Sharing the kinetic energy among the terms of the potential −1/√r + 4√r + r² in two dimensions

In the continuum in two dimensions, H = −∇² + V(r) (ħ = 1, mass ½), with V(r) = −1/√r + 4√r + r². Bound the lowest level E for |m| = 1, |m| = 2 and |m| = 4 by splitting H into three one-term problems. Errors, in brackets, are relative to the kinetic energy.

Bounds are rounded outwards (lower ones down, upper ones up), and the scaled levels ε are rounded down. Errors come from the printed numbers.

Give each term a share x of T = −∇². The lowest level of a sum is at least the sum of the lowest levels, which by scaling are ε/x^(1/3) for −1/√r, 4^(4/5) x^(1/5) ε for 4√r and √x ε for r². Each ε is the level for coefficients of unit size. It depends on λ, where the centrifugal term is (λ² − ¼)/r². For r², ε = 2 + 2λ. Validated node counts bound ε from below in the other cases. The best shares make ⟨T⟩ equal in the pieces' own ground states. Next, λ²/r² can have its own shares y, so that a piece's kinetic part is proportional to x(−d²/dr² − 1/(4r²)) + yλ²/r², and its own λ is λ√(y/x). The best y make the pieces agree on ⟨1/r²⟩ too. Moments are uncertified, as is a piece's slack, which is its energy in the true state minus its lowest level. Errors are measured from the middle of the true level's interval.

For |m| = 1, λ = 1, and the true level has 7.3814733 < E < 7.3814734, ⟨T⟩ ≈ 2.75 and ⟨1/r²⟩ ≈ 1.46. With ε = −0.34284, 2.08626 and 4, equal shares give −0.494 + 5.077 + 2.309, or E ≥ 6.89 (18%), and ⟨T⟩ ≈ 0.494, 3.05 and 3.46. Shares 0.0921, 0.379 and 0.5289 give −0.7592 + 5.2089 + 2.9090, or E ≥ 7.358 (0.85%), with ⟨T⟩ ≈ 2.75, 2.75 and 2.75, and ⟨1/r²⟩ ≈ 1.69, 1.52 and 1.38. With both kinds of share:
term | x | y | own λ | ε | level | ⟨1/r²⟩ | share of slack
−1/√r | 0.059 | 0.12 | 1.4261 | −0.293464 | −0.75383 | 1.46 | 34%
4√r | 0.34 | 0.411 | 1.0995 | 2.13144 | 5.20735 | 1.46 | 32%
r² | 0.601 | 0.469 | 0.88338 | 3.76676 | 2.92015 | 1.46 | 34%
This sums to E ≥ 7.3736 (0.29%), so y removes 66% of the error. The radial function r exp(−½(r/b)²) has ⟨H⟩ ≈ 2/b² − 0.919063/√b + 4.53201√b + 2b². At b = 0.853 that is 2.7487 − 0.9951 + 4.1857 + 1.4552, so E ≤ 7.395 (0.49%). The radial function r exp(−½(r/b)^1.8) has ⟨H⟩ ≈ 1.61313155/b² − 0.87663483/√b + 4.7673637√b + 2.4908015b². At b = 0.765 that is 2.7564297 − 1.0022776 + 4.1697403 + 1.4576793, so E ≤ 7.381572 (0.0036%).

For |m| = 2, λ = 2, and the true level has 10.113854 < E < 10.113855, ⟨T⟩ ≈ 3.79 and ⟨1/r²⟩ ≈ 0.650. With ε = −0.248875, 2.48857 and 6, equal shares give −0.359 + 6.056 + 3.464, or E ≥ 9.16 (25%), and ⟨T⟩ ≈ 0.359, 3.63 and 5.20. Shares 0.0569, 0.316 and 0.6271 give −0.6471 + 5.9915 + 4.7514, or E ≥ 10.095 (0.50%), with ⟨T⟩ ≈ 3.79, 3.79 and 3.79, and ⟨1/r²⟩ ≈ 0.724, 0.677 and 0.631. With both kinds of share:
term | x | y | own λ | ε | level | ⟨1/r²⟩
−1/√r | 0.031 | 0.0681 | 2.9643 | −0.201926 | −0.64279 | 0.651
4√r | 0.26 | 0.341 | 2.2904 | 2.58874 | 5.99420 | 0.651
r² | 0.709 | 0.5909 | 1.8258 | 5.65168 | 4.75884 | 0.650
This sums to E ≥ 10.1102 (0.096%), so y removes 81% of the error. The radial function r² exp(−½(r/b)^1.8) has ⟨H⟩ ≈ 2.328568/b² − 0.758229/√b + 5.419847√b + 3.877437b². At b = 0.783 that is 3.798091 − 0.856879 + 4.795876 + 2.377214, so E ≤ 10.11431 (0.012%).

For |m| = 4, λ = 4, and the true level has 15.0439601 < E < 15.0439602, ⟨T⟩ ≈ 5.86 and ⟨1/r²⟩ ≈ 0.296. With ε = −0.170467, 3.08742 and 10, equal shares give −0.246 + 7.513 + 5.774, or E ≥ 13.04 (34%), and ⟨T⟩ ≈ 0.246, 4.51 and 8.66. Shares 0.0309, 0.24 and 0.7291 give −0.5432 + 7.0354 + 8.5387, or E ≥ 15.030 (0.24%), with ⟨T⟩ ≈ 5.86, 5.86 and 5.86, and ⟨1/r²⟩ ≈ 0.317, 0.306 and 0.293. With both kinds of share:
term | x | y | own λ | ε | level | ⟨1/r²⟩
−1/√r | 0.015 | 0.0345 | 6.0663 | −0.133207 | −0.54013 | 0.296
4√r | 0.18 | 0.254 | 4.7516 | 3.27252 | 7.04020 | 0.297
r² | 0.805 | 0.7115 | 3.7605 | 9.52106 | 8.54247 | 0.296
This sums to E ≥ 15.0425 (0.025%), so y removes 90% of the error. The radial function r⁴ exp(−½(r/b)^1.9) has ⟨H⟩ ≈ 4.3324619/b² − 0.66773343/√b + 6.0778703√b + 5.7731586b². At b = 0.86 that is 5.8578446 − 0.7200355 + 5.6363850 + 4.2698281, so E ≤ 15.044023 (0.0011%).